Mean-field theory and entanglement in the XXZ model on a square

Each site has a spin ½ with Pauli matrices X, Y, Z, and a string is a product of these. Is the lowest energy of a product of single-site states also a lower bound on the lowest eigenvalue E₀?
  (a) H = −X₁X₂ − Y₁Y₂ − X₁X₄ − Y₁Y₄ − X₂X₃ − Y₂Y₃ − X₃X₄ − Y₃Y₄ + 3Z₁Z₂ + 3Z₁Z₄ + 3Z₂Z₃ + 3Z₃Z₄
  (b) H = −X₁X₂ − Y₁Y₂ − X₁X₄ − Y₁Y₄ − X₂X₃ − Y₂Y₃ − X₃X₄ − Y₃Y₄ + Z₁Z₂ + Z₁Z₄ + Z₂Z₃ + Z₃Z₄

Bounds are rounded outwards (lower ones down, upper ones up). Percentages come from the rounded numbers as printed.

(a) Such a product, with Bloch vectors (xᵢ, yᵢ, zᵢ), has the energy E = −x₁x₂ − y₁y₂ − x₁x₄ − y₁y₄ − x₂x₃ − y₂y₃ − x₃x₄ − y₃y₄ + 3z₁z₂ + 3z₁z₄ + 3z₂z₃ + 3z₃z₄. Each vector has length at most 1, so with one Lagrange multiplier for each site,
  L = 6(x₁² + y₁² + z₁²) + 6(x₂² + y₂² + z₂²) + 6(x₃² + y₃² + z₃²) + 6(x₄² + y₄² + z₄²) ≤ 24,
and completing the squares gives
  2E + L = (3/2)(2z₁ + z₂ + z₄)² + (3/2)(z₂ + 2z₃ + z₄)² + 3(z₂ − z₄)² + (1/6)(6x₁ − x₂ − x₄)² + (1/6)(−x₂ + 6x₃ − x₄)² + (1/51)(17x₂ − x₄)² + (96/17)x₄² + (1/6)(6y₁ − y₂ − y₄)² + (1/6)(−y₂ + 6y₃ − y₄)² + (1/51)(17y₂ − y₄)² + (96/17)y₄².
So every product of single-site states, and every mixture of them, has E ≥ −12.

Now allow entanglement, and start from the uniform mixture with Z₁Z₂ = Z₂Z₃ = Z₁Z₄ = −1. With c = cos θ and s = sin θ, U = exp(iθG/2) has U†PU = cP + i·sPG if P anticommutes with G. Apply U in turn for
  G = Z₂Y₃X₄, c₁ = 24/25, s₁ = 7/25
  G = Y₁Z₂X₄, c₂ = 24/25, s₂ = 7/25
  G = X₁Y₂Z₄, c₃ = 24/25, s₃ = −7/25
  G = Z₁X₂Y₃, c₄ = 24/25, s₄ = −7/25
Only products of the fixed strings have nonzero means in the starting state, so ⟨X₁X₂⟩ = −c₁c₂s₃c₄ = 96768/390625, ⟨Y₁Y₂⟩ = −c₁s₃ = 168/625, ⟨X₁X₄⟩ = s₂c₃c₄ − s₁s₃s₄ = 3689/15625, ⟨Y₁Y₄⟩ = c₁s₂c₄ = 4032/15625, ⟨X₂X₃⟩ = −c₁c₂c₃s₄ = 96768/390625, ⟨Y₂Y₃⟩ = −c₂s₄ = 168/625, ⟨X₃X₄⟩ = s₁c₃c₄ − s₂s₃s₄ = 3689/15625, ⟨Y₃Y₄⟩ = s₁c₂c₃ = 4032/15625, ⟨Z₁Z₂⟩ = ⟨Z₃Z₄⟩ = −c₂c₄ = −576/625, ⟨Z₁Z₄⟩ = ⟨Z₂Z₃⟩ = −c₁c₃ = −576/625. This gives ⟨H⟩ = −96768/390625 − 168/625 − 3689/15625 − 4032/15625 − 96768/390625 − 168/625 − 3689/15625 − 4032/15625 + 3·(−576/625) + 3·(−576/625) + 3·(−576/625) + 3·(−576/625) ≤ −13.0805. That is 9.0% deeper than the bound on products. So mean-field theory gives no lower bound, and every ground state is entangled.

On any set of mutually anticommuting strings P, Σ⟨P⟩² ≤ 1, because the operator Σ⟨P⟩P has the mean Σ⟨P⟩² and squares to that same number. These inequalities can be added with weights. The weighted sets
  1 × {X₂X₃, Z₁Z₂}
  1 × {X₁X₂, Z₂Z₃}
  1 × {Y₁Y₂, Z₂Z₃}
  1 × {Y₂Y₃, Z₁Z₂}
  1 × {X₃X₄, Z₁Z₄}
  1 × {X₁X₄, Z₃Z₄}
  1 × {Y₁Y₄, Z₃Z₄}
  1 × {Y₃Y₄, Z₁Z₄}
add up to ⟨X₁X₂⟩² + ⟨Y₁Y₂⟩² + ⟨X₁X₄⟩² + ⟨Y₁Y₄⟩² + ⟨X₂X₃⟩² + ⟨Y₂Y₃⟩² + ⟨X₃X₄⟩² + ⟨Y₃Y₄⟩² + 2⟨Z₁Z₂⟩² + 2⟨Z₁Z₄⟩² + 2⟨Z₂Z₃⟩² + 2⟨Z₃Z₄⟩² ≤ 8. By Cauchy–Schwarz, with each squared coupling divided by its coefficient in that sum,
  ⟨H⟩² ≤ 8·(1 + 1 + 1 + 1 + 1 + 1 + 1 + 1 + 9/2 + 9/2 + 9/2 + 9/2) = 208,
so all states have ⟨H⟩ ≥ −4√13 ≥ −14.4223.

Hence −14.4223 ≤ E₀ ≤ −13.0805, a gap of 10% of the trial energy's depth below the spectrum's mean (at 0). Numerically (uncertified) E₀ ≈ −14.2462, so the upper bound has 87% of the slack.

(b) Here E = −x₁x₂ − y₁y₂ − x₁x₄ − y₁y₄ − x₂x₃ − y₂y₃ − x₃x₄ − y₃y₄ + z₁z₂ + z₁z₄ + z₂z₃ + z₃z₄. With
  L = 2(x₁² + y₁² + z₁²) + 2(x₂² + y₂² + z₂²) + 2(x₃² + y₃² + z₃²) + 2(x₄² + y₄² + z₄²) ≤ 8,
we have
  2E + L = (1/2)(2x₁ − x₂ − x₄)² + (1/2)(−x₂ + 2x₃ − x₄)² + (x₂ − x₄)² + (1/2)(2y₁ − y₂ − y₄)² + (1/2)(−y₂ + 2y₃ − y₄)² + (y₂ − y₄)² + (1/2)(2z₁ + z₂ + z₄)² + (1/2)(z₂ + 2z₃ + z₄)² + (z₂ − z₄)².
So every product of single-site states has E ≥ −4.

Now allow entanglement, and start from the state with X₂X₃ = X₁X₄ = Y₁Y₄ = 1, Z₂Z₃ = −1. Apply U in turn for
  G = Y₁Z₂X₃, c₁ = 15/17, s₁ = −8/17
  G = Y₁X₃Z₄, c₂ = 4/5, s₂ = 3/5
  G = X₂Y₃Z₄, c₃ = 12/13, s₃ = −5/13
Then ⟨X₁X₂⟩ = ⟨X₃X₄⟩ = s₂ = 3/5, ⟨Y₁Y₂⟩ = ⟨Y₃Y₄⟩ = −s₁c₃ − c₁s₂s₃ = 141/221, ⟨X₁X₄⟩ = ⟨X₂X₃⟩ = c₁c₃ − s₁s₂s₃ = 12/17, ⟨Y₁Y₄⟩ = ⟨Y₂Y₃⟩ = c₂c₃ = 48/65, ⟨Z₁Z₂⟩ = ⟨Z₃Z₄⟩ = s₁s₂c₃ + c₁s₃ = −3/5, ⟨Z₁Z₄⟩ = ⟨Z₂Z₃⟩ = −c₁c₂ = −12/17. This gives ⟨H⟩ = −3/5 − 141/221 − 12/17 − 48/65 − 12/17 − 48/65 − 3/5 − 141/221 − 3/5 − 12/17 − 12/17 − 3/5 = −678/85 ≤ −7.9764. That is 99% deeper than the bound on products, so the ground state is entangled.

The weighted sets
  1 × {Y₁Y₂, X₂X₃}
  1 × {X₁X₂, Z₂Z₃}
  1 × {Y₂Y₃, Z₁Z₂}
  1 × {X₃X₄, Z₁Z₄}
  1 × {Y₁Y₄, Z₃Z₄}
  1 × {X₁X₄, Y₃Y₄}
add up to ⟨X₁X₂⟩² + ⟨Y₁Y₂⟩² + ⟨X₁X₄⟩² + ⟨Y₁Y₄⟩² + ⟨X₂X₃⟩² + ⟨Y₂Y₃⟩² + ⟨X₃X₄⟩² + ⟨Y₃Y₄⟩² + ⟨Z₁Z₂⟩² + ⟨Z₁Z₄⟩² + ⟨Z₂Z₃⟩² + ⟨Z₃Z₄⟩² ≤ 6. By Cauchy–Schwarz,
  ⟨H⟩² ≤ 6·(1 + 1 + 1 + 1 + 1 + 1 + 1 + 1 + 1 + 1 + 1 + 1) = 72,
so all states have ⟨H⟩ ≥ −6√2 ≥ −8.4853.

Hence −8.4853 ≤ E₀ ≤ −7.9764, a gap of 6.4% of the trial energy's depth below the spectrum's mean (at 0). Numerically E₀ ≈ −8.0000, so the lower bound has 95% of the slack.